Bound states of a waveguide junction with four leads

↑ · ↑
A B C
↓ · ↓

A to C are unit squares. Each arrow continues its row or column to infinity. With hard walls, bound the eigenvalues λₙ of −∇² below the continuum.

Bounds are rounded outwards (lower ones down, upper ones up). Gaps and binding energies come from the printed numbers.

The leads are 1 wide, so the continuum's edge is π² = 9.869604. Cutting off the leads and separating these pieces, with Neumann conditions on all sides that aren't entirely wall, can only lower any level that lies below the edge:

piece | size | hard on | levels/π²
ABC | 3×1 | left, right | (1/3)² + 0 = 1/9; (2/3)² + 0 = 4/9; too high: 1 + 0 = 1

With two values below 1, at most two levels lie there. Hard walls around ABC give 10/9, too high to show binding.

Cut each lead off. A hard wall at the cut raises the levels. A Robin wall with the coefficient κ = √(t − ε), where t is that lead's threshold, can only lower any level that lies below the energy ε. With ε at the edge, finite elements (Lehmann–Goerisch from below, Ritz from above) bracket the count:

lead kept, in widths | Robin levels ≥ | hard levels ≤ | count | time
0 | 5.869, 6.523, 14.87 | 10.97 | 0 to 2 | 0.2 s
1/2 | 7.303, 7.935, 12.05 | 8.127, 9.178, 15.52 | 2 | 0.4 s
3/2 | 7.619, 8.325, 10.44 | 7.660, 8.418, 12.19 | 2 | 0.3 s

Putting ε at each level gives the lower bounds below, and trial tails that decay at the rate κ give the upper ones. Binding is the edge minus the upper bound.

n | κ | lower | upper | binding/edge | gap/binding
1 | 1.493 | 7.63890 | 7.63946 | 22.6% | 0.025%
2 | 1.224 | 8.36911 | 8.36926 | 15.2% | 0.010%

So exactly two levels lie below the edge. The maps give the trial probabilities in percent (uncertified), with the sign of ψ, or ± where both signs matter.

n = 1, with 19% in the leads:
30 21 30

n = 2, with 30% in the leads:
+32  ±6 −32